Is there a gap in a qubit chain with the moves 001 ↔ 111, 010 ↔ 100 and 101 ↔ 110?

Each site of an infinite chain has the states |0⟩, |1⟩, and H = Σhᵢ, where hᵢ acts on 3 consecutive sites as P₁ + P₂ + P₃ + P₄, with orthogonal projectors on
P₁: |001⟩ − |111⟩
P₂: 2|010⟩ − 3|100⟩
P₃: |101⟩ − 2|110⟩
P₄: |011⟩
Bound Δ, the infimum of the positive spectrum over all finite defects and domain walls between zero-energy states.

All bounds are rounded outwards (lower ones down, upper ones up). The percentage width comes from the printed bounds, as does the percentage after “at least”, which is rounded down.

Up to period 3, the repeating pattern on which no term acts is 0.

Upper bounds. H maps a finite defect in such patterns only to other shapes and positions of it, and any positive level among these is at least Δ (z is the Bloch phase per step, tried at ±1). A search of hundreds of defects for low levels gave this example:
- …000 111001001 000… reaches more than 1000 shapes. Keeping 3, 10, 40, 200, 1000 of them, always adding the narrowest neighbour (widths up to 9, 9, 9, 10, 12), and minimizing ⟨H²⟩/⟨H⟩, which ignores zero modes, gives Δ ≤ 3.77, 0.505, 0.4830, 0.4826, 0.4826, the last at z = 1.

On 4 sites, h₁+h₂ splits the strings on which it acts into connected classes. Those with the lowest nonzero levels are:
0010 0100 1000 1011 1101 1110: [[105,−60,0,0,0,−65], [−60,130,−60,0,0,0], [0,−60,90,0,0,0], [0,0,0,156,−52,0], [0,0,0,−52,130,−52], [−65,0,0,0,−52,169]]/130, characteristic polynomial 4225x⁶ − 25350x⁵ + 58614x⁴ − 65456x³ + 36065x² − 8818x + 648, eigenvalues 0.123, 0.473, 0.718, 1.28, …
0011 0101 0110 1001 1111: [[195,0,0,0,−65], [0,66,−52,−60,0], [0,−52,234,0,0], [0,−60,0,155,−65], [−65,0,0,−65,130]]/130, characteristic polynomial (x − 2)(260x⁴ − 1040x³ + 1311x² − 542x + 47), eigenvalues 0.117, 0.579, 1.42, 1.88, …
1010 1100: [[33,−56], [−56,97]]/65, characteristic polynomial 65x² − 130x + 1, eigenvalues (65 − 8√65)/65, (65 + 8√65)/65

On 5 sites, h₁+h₂+h₃ has these classes:
the 16 strings connected to 00001: eigenvalues 0.144, 0.210, 0.330, 0.467, …
the 15 strings connected to 00011: eigenvalues 0.172, 0.317, 0.464, 0.728, …

A short certificate, checked exactly, is M = 0.06{h₁,h₂} + 0.3{h₂,h₃} + 0.43{h₃,h₄} + 0.21{h₄,h₅} + 0.23{h₁,h₃} + 0.42{h₂,h₄} + 0.35{h₃,h₅} + 0.4{h₁,h₄} + 0.6{h₂,h₅} + {h₁,h₅} + ΣᵢΣ_P aᵢ(P) Pᵢ ≥ 0, where h = ΣP:
projector | a₁, a₂, a₃, a₄, a₅ | 1 − Σa
P₁ | −0.05, 0.1, 0.14, 0.29, 0.14 | 0.38
P₂ | 0.03, 0.15, 0.35, 0.13, −0.04 | 0.38
P₃ | 0.2, 0, 0.4, −0.1, 0.12 | 0.38
P₄ | 0.12, 0.24, 0.24, 0.12, −0.1 | 0.38
The anticommutators have total weight 1 at each distance up to 4, as in H², and farther terms commute and have products ≥ 0. So the translates of M add up to at most H² − 0.38H, and Δ ≥ 0.38.

Lower bounds. Let εₘ be the least nonzero level of m consecutive terms with open ends. Terms more than 2 apart commute, so their products are ≥ 0, and ‖h‖ ≤ 1. Squaring the block and adding its translates, as Knabe did, then gives Δ ≥ (mεₘ − 2²)/(m − 2), which no length below makes positive. More flexibly, a semidefinite program makes Σᵢⱼhᵢhⱼ/(m − |i − j|) − γΣhᵢ/m + Y⊗1 − 1⊗Y ≥ 0 on the block, where Y acts on the excited states of m − 1 terms, within each class of strings that they connect. Over all translates Y cancels and only distant products are missing, so H² ≥ γH and Δ ≥ γ.
m | largest matrix | εₘ ≥ | in the class of | unknowns in Y | γ | seconds
3 | 16 | 0.1436 | 00001 | 42 | 0.0912 | 0.03
4 | 32 | 0.2075 | 000001 | 256 | 0.438 | 0.06
5 | 64 | 0.2487 | 0000001 | 1024 | 0.4747 | 0.6
6 | 128 | 0.2518 | 00000001 | 4096 | 0.4802 | 13
7 | 256 | 0.2525 | 000000001 | – | not run | 0.07

What mattered at m = 5. Each version of that inequality is limited by a worst block state (uncertified), whose products at distance 0, 1, … add up to about the best γ, in units of its energy. With Y = 0 it has <1, 1, 10, 28, 61% of its energy on successive terms, whereas Y forces equal shares.
version | % of its energy in the leading parts of h | products by distance | γ
Y = 0 | P₁: 72, P₄: 28, the rest: <1 | 1.0000, −0.4995, −0.4372, 0.0129, 0.0050 | 0.0811
no products beyond distance 2 | P₄: 47, P₂: 26, P₁: 20, P₃: 7 | 1.000, −0.180, −0.541 | 0.279
full | P₁: 67, P₂: 19, P₄: 9, P₃: 5 | 1.000, −0.789, 0.134, 0.097, 0.032 | 0.4747

So 0.4802 ≤ Δ ≤ 0.4826, a width of 0.50% of the upper bound. The level ε₇ ≤ 0.2526, with 26, 48, 18, 6, 2, <1, <1% of its energy on successive terms, lies at least 47% below Δ: the ends put it inside the bulk gap.